Building Bazley's bound for ¹Σ⁺, ³Σ⁺ and ³Π in two electrons on three charges 2/3 (line with spacings R and 3R/2, R = 2 bohr)

Two electrons move in the continuum around fixed point charges: X(1), X(2) and X(3) lie on a line in that order, with spacings R and 3R/2, where R = 2. In atomic units Ĥ = h₁ + h₂ + 1/r₁₂, with h = −∇²/2 − (2/3)/r_X(1) − (2/3)/r_X(2) − (2/3)/r_X(3). Energies omit the Coulomb energy among the centres, (4/9)/2 + (4/9)/3 + (4/9)/5 ≈ 0.459. The point group is C∞v, of whose rotations about the z axis only multiples of 45° are used to sort the states. In each of the sectors ¹Σ⁺ (totally symmetric), ³Σ⁺ and ³Π (transforming like x), the levels are E₀ ≤ E₁ ≤ …, with each multiplet counted once. Which configurations carry the lower bound on E₀?

Bounds are rounded outwards (lower ones down, upper ones up). Gaps and percentages come from the printed numbers.

The states of h below −0.096 are counted by the eigenvalues above 1 of its Birman–Schwinger kernel. Expanding that in 1518 Sturmians, with a bound on the rest, shows that eigenvalue number 31 is at most 0.96, so there are only 30: 10×σ + 6×π + 3×δ + φ. Gaussian orbitals |i⟩ approximate those, and 5×σ + 3×π + δ more, marked °, allow for correlation. Bounds on their residuals prove h ≥ Σ eᵢ|i⟩⟨i| − 0.096(1 − P), where P projects on all 43. These are the main ones used below, with their radius about the centre of charge, their mean inverse distance from each kind of centre (which shows where they sit) and their e:

orbital | √⟨r²⟩ | ⟨1/r_X(1)⟩ | ⟨1/r_X(2)⟩ | ⟨1/r_X(3)⟩ | e
1σ | 2.15 | 0.59 | 0.75 | 0.33 | −0.7687
2σ | 3.15 | 0.41 | 0.37 | 0.61 | −0.5469
1π | 3.92 | 0.29 | 0.33 | 0.25 | −0.3521
3σ | 4.17 | 0.39 | 0.44 | 0.33 | −0.3477
4σ | 5.3 | 0.26 | 0.24 | 0.24 | −0.2667
2π | 5.7 | 0.22 | 0.21 | 0.22 | −0.2249
5σ | 7.1 | 0.18 | 0.18 | 0.22 | −0.2192
3π | 8.4 | 0.15 | 0.17 | 0.14 | −0.1768
6σ | 9.1 | 0.17 | 0.19 | 0.15 | −0.1679
4π | 9.1 | 0.14 | 0.13 | 0.14 | −0.1301
5π | 11 | 0.12 | 0.12 | 0.12 | −0.1249
9σ | 13 | 0.11 | 0.11 | 0.12 | −0.1219
12σ° | 5.6 | 0.38 | 0.42 | 0.37 | −0.0338
9π° | 6.9 | 0.30 | 0.44 | 0.24 | −0.0126
14σ° | 7.5 | 0.33 | 0.65 | 0.26 | −0.0052

Without repulsion a configuration has its bare energy, the sum of its e. A state with an electron outside P is only known to lie above −0.7687 − 0.096 = −0.8647, a ceiling on every bound from these orbitals. Bazley's projection restores part of the repulsion: by Cauchy–Schwarz, 1/r₁₂ is at least the operator that is (Q r₁₂ Q)⁻¹ on a set Q of configurations and 0 elsewhere, so that replacement lowers every level. A bound is set either by an eigenvalue of the matrix inside Q or by something left outside. Q starts from the lowest configuration. Each later step adds the lowest one outside if that holds the bound down, and otherwise the one that gains most at that step. The first few give a certificate: with their bare energies D on a diagonal and a rounded matrix M ≥ Q r₁₂ Q, completing squares in D + M⁻¹ − x leaves as many negative ones as there are eigenvalues below x. That is done with the exact M⁻¹ and shown rounded, without terms under 0.0005, and rounding M and x can leave it a little below the table's row for the same configurations. The conclusions use each table's last row, and not these short certificates.

¹Σ⁺ has 15·16/2 (σ⊗σ) + 9·10/2 (π⊗π) + 4·5/2 (δ⊗δ) + 1·2/2 (φ⊗φ) = 176 configurations. From above, 256 correlated Gaussians give −1.1350, which leaves 0.4024 to recover from bare (1σ)².

added to Q | its bare energy | bound set by | E₀ ≥ | recovered
(1σ)² | −0.7687 − 0.7687 = −1.5374 | 1σ 2σ | −1.3156 | 55.1%
1σ 2σ | −0.7687 − 0.5469 = −1.3156 | Q's matrix | −1.1602 | 93.7%
1σ 3σ | −0.7687 − 0.3477 = −1.1164 | Q's matrix | −1.1576 | 94.4%
(1π)² | −0.3521 − 0.3521 = −0.7042 | Q's matrix | −1.1556 | 94.9%
(2σ)² | −0.5469 − 0.5469 = −1.0938 | Q's matrix | −1.1535 | 95.4%
1σ 14σ° | −0.7687 − 0.0052 = −0.7739 | Q's matrix | −1.1525 | 95.7%
1π 9π° | −0.3521 − 0.0126 = −0.3647 | Q's matrix | −1.1516 | 95.9%
all 176 |  | Q's matrix | −1.1414 | 98.4%

For the first three, with x = −1.16:

rows of M | rows of M⁻¹, to four decimals | diagonal of D + M⁻¹ − x
2.62  −0.36  −0.67 | 0.4023  0.0343  0.0623 | 0.0249
−0.36  3.15  0.59 | 0.0343  0.3294  −0.0428 | 0.1738
−0.67  0.59  4.00 | 0.0623  −0.0428  0.2668 | 0.3104

The quadratic form is about 0.310(v₃ + 0.201v₁ − 0.138v₂)² + 0.168(v₂ + 0.256v₁)² + 0.0014v₁². Outside Q nothing is below (2σ)² at −1.0938, so E₀ ≥ −1.16, against the table's −1.1576.

³Σ⁺ has 15·14/2 (σ⊗σ) + 9·8/2 (π⊗π) + 4·3/2 (δ⊗δ) = 147 configurations. From above, 256 correlated Gaussians give −1.0639, which leaves 0.2517 to recover from bare 1σ 2σ.

added to Q | its bare energy | bound set by | E₀ ≥ | recovered
1σ 2σ | −0.7687 − 0.5469 = −1.3156 | 1σ 3σ | −1.1164 | 79.1%
1σ 3σ | −0.7687 − 0.3477 = −1.1164 | Q's matrix | −1.0778 | 94.5%
2σ 3σ | −0.5469 − 0.3477 = −0.8946 | Q's matrix | −1.0720 | 96.8%
1σ 5σ | −0.7687 − 0.2192 = −0.9879 | Q's matrix | −1.0711 | 97.1%
1σ 12σ° | −0.7687 − 0.0338 = −0.8025 | Q's matrix | −1.0703 | 97.5%
2σ 6σ | −0.5469 − 0.1679 = −0.7148 | Q's matrix | −1.0699 | 97.6%
1σ 9σ | −0.7687 − 0.1219 = −0.8906 | Q's matrix | −1.0695 | 97.8%
all 147 |  | Q's matrix | −1.0654 | 99.4%

For the first three, with x = −1.074:

rows of M | rows of M⁻¹, to four decimals | diagonal of D + M⁻¹ − x
4.21  −0.32  −1.06 | 0.2510  0.0189  0.0476 | 0.0094
−0.32  4.32  −0.03 | 0.0189  0.2329  0.0048 | 0.1905
−1.06  −0.03  5.60 | 0.0476  0.0048  0.1876 | 0.3670

The quadratic form is about 0.367(v₃ + 0.130v₁ + 0.013v₂)² + 0.190(v₂ + 0.096v₁)² + 0.0014v₁². Outside Q nothing is below 1σ 4σ at −1.0354, so E₀ ≥ −1.074, against the table's −1.0720.

³Π has 15·9 (σ⊗π) + 9·4 (π⊗δ) + 4·1 (δ⊗φ) = 175 configurations. From above, 256 correlated Gaussians give −0.8877, which leaves 0.2331 to recover from bare 1σ 1π.

added to Q | its bare energy | bound set by | E₀ ≥ | recovered
1σ 1π | −0.7687 − 0.3521 = −1.1208 | 1σ 2π | −0.9936 | 54.6%
1σ 2π | −0.7687 − 0.2249 = −0.9936 | 1σ 3π | −0.9455 | 75.2%
1σ 3π | −0.7687 − 0.1768 = −0.9455 | 2σ 1π | −0.8990 | 95.2%
2σ 1π | −0.5469 − 0.3521 = −0.8990 | 1σ 4π | −0.8988 | 95.2%
1σ 4π | −0.7687 − 0.1301 = −0.8988 | Q's matrix | −0.8958 | 96.5%
1π 4σ | −0.3521 − 0.2667 = −0.6188 | Q's matrix | −0.8947 | 97.0%
1π 3σ | −0.3521 − 0.3477 = −0.6998 | Q's matrix | −0.8938 | 97.4%
2σ 2π | −0.5469 − 0.2249 = −0.7718 | 1σ 5π | −0.8936 | 97.5%
all 175 |  | Q's matrix | −0.8889 | 99.5%

For the first five, with x = −0.898:

rows of M | rows of M⁻¹, to four decimals | diagonal of D + M⁻¹ − x
4.36  −0.28  −1.00  −0.10  0.03 | 0.2368  0.0107  0.0288  0.0056  −0.0008 | 0.0140
−0.28  5.76  0.21  −0.32  −0.31 | 0.0107  0.1753  −0.0033  0.0120  0.0062 | 0.0797
−1.00  0.21  8.14  0.01  0.11 | 0.0288  −0.0033  0.1265  0.0001  −0.0018 | 0.0790
−0.10  −0.32  0.01  4.79  −0.02 | 0.0056  0.0120  0.0001  0.2097  0.0009 | 0.2087
0.03  −0.31  0.11  −0.02  8.80 | −0.0008  0.0062  −0.0018  0.0009  0.1139 | 0.1131

The quadratic form is about 0.209(v₄ + 0.027v₁ + 0.057v₂ + 0.001v₃ + 0.004v₅)² + 0.113(v₅ − 0.007v₁ + 0.054v₂ − 0.016v₃)² + 0.0790(v₃ + 0.365v₁ − 0.041v₂)² + 0.0785(v₂ + 0.148v₁)² + 0.0016v₁². Outside Q nothing is below 1σ 5π at −0.8936, so E₀ ≥ −0.898, against the table's −0.8958.

Taking out of the full Q every configuration with an orbital of one symmetry lowers the bounds by:

orbitals | ¹Σ⁺ | ³Σ⁺ | ³Π
σ | 0.3960 (to bare (1σ)²) | 0.2502 (to bare 1σ 2σ) | 0.2319 (to bare 1σ 1π)
π | 0.0061 | 0.0014 | 0.2319 (to bare 1σ 1π)
δ | 0.0002 | under 0.0001 | 0.0016
φ | under 0.0001 | unused | under 0.0001

The full bounds took 40 s. In the vector that attains each (uncertified), the slack comes from the projected repulsion and from replacing h by e. Those two parts reach from the unrounded bound up to that vector's own true energy, and so need not add up to the gap to the Gaussians' upper bound. That gap is also given relative to the ionization energy (the ion's ground energy, from a separate trial function, less this level's upper bound: −0.768 + 1.135 = 0.367 for ¹Σ⁺, −0.768 + 1.063 = 0.295 for ³Σ⁺, −0.768 + 0.887 = 0.119 for ³Π).

sector | leading weights | true − projected repulsion | ⟨h₁ + h₂⟩ − bare | gap
¹Σ⁺ | (1σ)² 0.798, 1σ 2σ 0.077, 1σ 3σ 0.067 | 0.3278 − 0.3204 = 0.0074 | 0.0012 | 0.0064 (1.7%)
³Σ⁺ | 1σ 2σ 0.950, 2σ 3σ 0.021, 1σ 5σ 0.011 | 0.2327 − 0.2318 = 0.0009 | 0.0009 | 0.0015 (0.51%)
³Π | 1σ 1π 0.799, 1σ 3π 0.161, 1σ 2π 0.024 | 0.1949 − 0.1940 = 0.0009 | 0.0007 | 0.0012 (1.0%)